A ground-state bootstrap for a spin-½ chain with XXX, XXZ and ZXX terms

Each site n ∈ ℤ has a spin ½, with Pauli matrices Xₙ, Yₙ, Zₙ, and

H = Σₙ [XₙXₙ₊₁Xₙ₊₂ − 2 (XₙXₙ₊₁Zₙ₊₂ + ZₙXₙ₊₁Xₙ₊₂)].

Without a trial state, bound ⟨XₙXₙ₊₁Xₙ₊₂⟩ and the energy per site, e, in every translation-invariant ground state.

Bounds are rounded outwards (lower ones down, upper ones up). Widths and percentages come from the printed bounds.

A ground state is stationary and no local operator A can lower its energy, so ⟨[H, A]⟩ = 0 and ⟨A†[H, A]⟩ ≥ 0. Here

[H, Xₙ] = 2i(−2Xₙ₋₂Xₙ₋₁Yₙ − 2YₙXₙ₊₁Xₙ₊₂),
[H, Yₙ] = 2i(2Xₙ₋₂Xₙ₋₁Xₙ + Xₙ₋₂Xₙ₋₁Zₙ − 2Zₙ₋₂Xₙ₋₁Zₙ + Xₙ₋₁ZₙXₙ₊₁ − 2Xₙ₋₁ZₙZₙ₊₁ − 2Zₙ₋₁ZₙXₙ₊₁ + 2XₙXₙ₊₁Xₙ₊₂ + ZₙXₙ₊₁Xₙ₊₂ − 2ZₙXₙ₊₁Zₙ₊₂),
[H, Zₙ] = 2i(−Xₙ₋₂Xₙ₋₁Yₙ + 2Zₙ₋₂Xₙ₋₁Yₙ − Xₙ₋₁YₙXₙ₊₁ + 2Xₙ₋₁YₙZₙ₊₁ + 2Zₙ₋₁YₙXₙ₊₁ − YₙXₙ₊₁Xₙ₊₂ + 2YₙXₙ₊₁Zₙ₊₂).

A semidefinite program over locally translation-invariant density matrices on three spins gives only ⟨XₙXₙ₊₁Xₙ₊₂⟩ ≥ −1. Each line adds one equation, or the real part of one inequality, rescaled and with its strings translated to the origin. It was picked for its gain and brevity, from up to 12 violated ones tried at that step. Its value at the previous optimum and the program's new bound follow. Any last steps that gained almost nothing are left out.
- A = 2X₂ − Z₂ − iY₁X₂: ⟨5X₁X₂X₃ + 8X₁X₂Z₃ − 2X₁Z₂X₃ + 3X₁Z₂Z₃ + 10Z₁X₂X₃ − Z₁Z₂X₃ + 4Z₁Z₂Z₃⟩ ≥ 0 (was −5.00), and now ⟨XₙXₙ₊₁Xₙ₊₂⟩ ≥ −0.971.
- A = Y₁: ⟨4X₁X₂X₃ + X₁X₂Z₃ + X₁Z₂X₃ − 2X₁Z₂Z₃ + Z₁X₂X₃ − 4Z₁X₂Z₃ − 2Z₁Z₂X₃⟩ = 0 (was −10.31), and now ⟨XₙXₙ₊₁Xₙ₊₂⟩ ≥ −0.877.
- A = 2X₁ − Z₁: ⟨5X₁X₂X₃ + 10X₁X₂Z₃ − 2X₁Z₂X₃ + 4X₁Z₂Z₃ + 10Z₁X₂X₃ + 8Z₁X₂Z₃ + 4Z₁Z₂X₃⟩ ≥ 0 (was −7.36), and now ⟨XₙXₙ₊₁Xₙ₊₂⟩ ≥ −0.729.

Starting afresh from ⟨XₙXₙ₊₁Xₙ₊₂⟩ ≤ 1:
- A = 2X₂ + Z₂ + 2iY₁X₂: ⟨39X₁X₂X₃ − 26X₁X₂Z₃ + 10X₁Z₂X₃ + 16X₁Z₂Z₃ − 42Z₁X₂X₃ − 8Z₁X₂Z₃ − 16Z₁Z₂Z₃⟩ ≤ 0 (was 39.00), and now ⟨XₙXₙ₊₁Xₙ₊₂⟩ ≤ 0.847.
- A = Y₁: ⟨4X₁X₂X₃ + X₁X₂Z₃ + X₁Z₂X₃ − 2X₁Z₂Z₃ + Z₁X₂X₃ − 4Z₁X₂Z₃ − 2Z₁Z₂X₃⟩ = 0 (was 8.57), and now ⟨XₙXₙ₊₁Xₙ₊₂⟩ ≤ 0.735.
- A = X₁ + Z₁: ⟨7X₁X₂X₃ − 7X₁X₂Z₃ − X₁Z₂X₃ + 2X₁Z₂Z₃ − 7Z₁X₂X₃ + 4Z₁X₂Z₃ + 2Z₁Z₂X₃⟩ ≤ 0 (was 5.49), and now ⟨XₙXₙ₊₁Xₙ₊₂⟩ ≤ 0.509.

Starting afresh from e ≤ 4.124:
- A = Z₁Z₂: ⟨X₁X₂X₃ − 2X₁X₂Z₃ − 2Z₁X₂X₃⟩ ≤ 0 (was 4.12), and now e ≤ 0.001.

The state may be averaged over complex conjugation and over the Pauli strings that commute with H, which settles many equations. With the remaining ones that fit the window (for single strings A within it), and the inequalities of all A on k adjacent spins, the bounds are as follows. Widths are those of e, relative to the estimate |e| ≈ 2.33353 from the trial state below.

spins | k | equations | ⟨XₙXₙ₊₁Xₙ₊₂⟩ | e | width / |e| | time
3 | 2 | 1 | −0.727 to 0.500 | −4.124 to 0.001 | 177% | 0.07 s
4 | 2 | 1 | −0.670 to 0.390 | −2.922 to 0.001 | 125% | 0.1 s
5 | 3 | 2 | −0.631 to 0.260 | −2.517 to −0.961 | 67% | 0.3 s
6 | 4 | 28 | −0.566 to 0.117 | −2.517 to −1.359 | 50% | 7 s

A matrix-product state of bond dimension 32 has ⟨XₙXₙ₊₁Xₙ₊₂⟩ = −0.5256 and proves e ≤ −2.33353. On six spins:

conditions | ⟨XₙXₙ₊₁Xₙ₊₂⟩
equations only | −0.630 to 0.630
equations, k = 1 | −0.630 to 0.376
equations, k = 2 | −0.630 to 0.350
equations, k = 3 | −0.610 to 0.214
equations, k = 4 | −0.566 to 0.117
e ≤ −2.33353 only | −0.713 to −0.024
equations, k = 4, e ≤ −2.33353 | −0.559 to −0.116

On six spins positivity alone gives e ≥ −2.517, and commutators add nothing to these digits. Without a trial state, the best bounds are −0.566 ≤ ⟨XₙXₙ₊₁Xₙ₊₂⟩ ≤ 0.117 and −2.517 ≤ e ≤ −1.359. They come from the first table's row for six spins. The programs' certificates are not printed.